TM gap above band 4 of a rectangular photonic crystal of round rods, with plane group p2gg

Light in the plane of an infinite crystal obeys −∇²E = (2πν)² εE, for the field perpendicular to the plane, where ν is 1 over the vacuum wavelength. The cell is spanned by perpendicular vectors of lengths 1 and 1.25. With centres in fractional coordinates, ε = 12 in discs of radius 0.12 centred at (0.2, 0.35), (0.3, 0.85), (0.7, 0.15) and (0.8, 0.65); and ε = 1 elsewhere. Bound max ν₄(k) and min ν₅(k) over the Brillouin zone.

Bounds, including that on |k|, are rounded outwards (lower ones down, upper ones up). So are the percentages that bound gap/midgap, which come from the printed bounds on ν.

Wave vectors are listed in the reciprocal basis, so exp(2πi G·r) is periodic for integers G = (h, j), and |G|² = h² + 0.64j². The discs fill f = 4×π×0.12²/1.25 ≈ 0.14476 of the cell. So ε has mean 2.592 and Fourier coefficients 11 × f F S, where F = 2J₁(x)/x at x = 2π|G| × radius, and S is the mean of exp(−2πi G·r) over the centres. These are the first few, with each entry calculated from unrounded values:

G | G² | x | F | S | coefficient
(0, 1) | 0.64 | 0.60 | 0.955 | 0 | 0
(1, 0) | 1 | 0.75 | 0.931 | 0 | 0
(1, 1) | 1.64 | 0.97 | 0.888 | −0.182 | −0.257
(0, 2) | 2.56 | 1.21 | 0.829 | −0.309 | −0.408
(1, 2) | 3.56 | 1.42 | 0.767 | 0.905 | 1.105
(2, 0) | 4 | 1.51 | 0.741 | −0.809 | −0.955
(2, 1) | 4.64 | 1.62 | 0.705 | −0.476 | −0.534

Write [g] for a function's matrix in the kept plane waves. Ritz's method, with [ε], gives upper bounds. By Cauchy–Schwarz, multiplication by a positive g is at least the operator that is [1/g]⁻¹ on those waves and 0 on the rest. Apply that to g = c − ε, with a constant c > 12. The omitted waves then decouple and see ε = c. So replacing [ε] by c − [1/g]⁻¹ gives lower bounds, so long as each omitted wave has |k + G|² ≥ cν².

Symmetry and time reversal leave 1/4 of the zone, a quadrilateral with corners Γ = (0, 0), Y = (0, 1/2), X = (1/2, 0) and S = (1/2, 1/2). There |k| ≤ 0.64032, so c = (least omitted |G| − 0.64032)²/0.84², rounded down, serves up to ν = 0.84. Where a coarse search puts the edges:

waves | next G² | c | ν₄ at Y | ν₅ at (3/8, 0) | time
15 | 4 | 2.62 | ≤ 0.500, no lower bound | ≤ 0.792, no lower bound | 4 ms
47 | 11.56 | 10.7 | ≤ 0.464, no lower bound | ≤ 0.756, no lower bound | 6 ms
133 | 35.24 | 39.7 | [0.4538, 0.4606] | [0.717, 0.730] | 46 ms
353 | 89.96 | 110 | [0.4588, 0.4601] | [0.7255, 0.7280] | 0.5 s

With 353 waves, the symmetry points and corners have:

k | vacuum ν² | ν₄ | ν₅
Γ | 0, 16/25 (×2), 1 (×2) | [0.450, 0.452] | [0.746, 0.749]
Y | 4/25 (×2), 29/25 (×4) | [0.458, 0.461] | [0.783, 0.787]
X | 1/4 (×2), 0.89 (×4) | [0.431, 0.433] | [0.731, 0.734]
S | 0.41 (×4), 1.69 (×4) | [0.371, 0.373] | [0.768, 0.771]

The quadratic form is convex in k. So on a triangle, the top Ritz value in the centre's four lowest states is greatest at a corner, and bounds ν₄ from above. Five triangles give ν₄ ≤ 0.4876, as the worst cell keeps the better bound that the same test gave on a larger cell, from which it was cut:

corners | its ν there | bound kept from a larger cell
Γ, Y, (1/4, 1/4) | 0.4619, 0.4793, 0.4577 | –
Γ, (1/4, 0), (1/4, 1/4) | 0.4741, 0.4436, 0.4645 | –
(1/4, 0), X, (1/4, 1/4) | 0.4452, 0.4512, 0.4529 | –
(1/4, 1/4), Y, S | 0.4537, 0.5028, 0.4039 | 0.4876 on Γ, Y, S
(1/4, 1/4), X, S | 0.4569, 0.4696, 0.3971 | –

For ν₅, take the lower-bound form, replace it by its tangent in k at the centre, and add a large penalty, of rank four, on its own four lowest states there. The least eigenvalue is then at most ν₅², and concave in k, so it's least at a corner. Five triangles give ν₅ ≥ 0.6972:

corners | its ν there
Γ, Y, (1/4, 1/4) | 0.7198, 0.7663, 0.7350
Γ, (1/4, 0), (1/4, 1/4) | 0.7294, 0.7250, 0.7316
(1/4, 0), X, (1/4, 1/4) | 0.7243, 0.7111, 0.7334
(1/4, 1/4), Y, S | 0.7387, 0.7483, 0.7350
(1/4, 1/4), X, S | 0.7345, 0.6972, 0.7445

Now bisect the worst cell repeatedly, each half keeping its parent's bound if that is better.

triangles | max ν₄ ≤ | min ν₅ ≥ | gap/midgap ≥ | time
2 + 2 | 0.5171 | 0.6797 | 27.1% | 0.2 s
5 + 5 | 0.4876 | 0.6972 | 35.3% | 0.7 s
20 + 20 | 0.4630 | 0.7245 | 44.0% | 2.7 s
80 + 80 | 0.4604 | 0.7255 | 44.7% | 9.7 s

So 0.4604 < ν < 0.7255 has no TM mode. Conversely ν₄ ≥ 0.4588 at Y and ν₅ ≤ 0.7280 at (3/8, 0), which encloses both edges and limits the ratio to 45.4%. Before rounding, the cutoff's uncertainty in those two levels makes up 93% of the enclosures' combined width. Those two Ritz states hold 93% and 55% of their electric energy where ε = 12.

TE modes fill this gap: band 2 runs from below 0.353 at Y to above 0.649 at Γ and band 3 runs from below 0.569 at S to above 0.813 at Y.

With 147 waves and other sizes:

radius | max ν₄ | min ν₅
0.105 | [0.484, 0.497] | [0.773, 0.792]
0.115 | [0.460, 0.473] | [0.732, 0.751]
0.125 | [0.441, 0.452] | [0.690, 0.709]
0.135 | [0.424, 0.433] | [0.650, 0.673]

Raising ε anywhere lowers every frequency, so 0.497 < ν < 0.65 stays free of TM modes even if each radius errs independently by up to 0.015.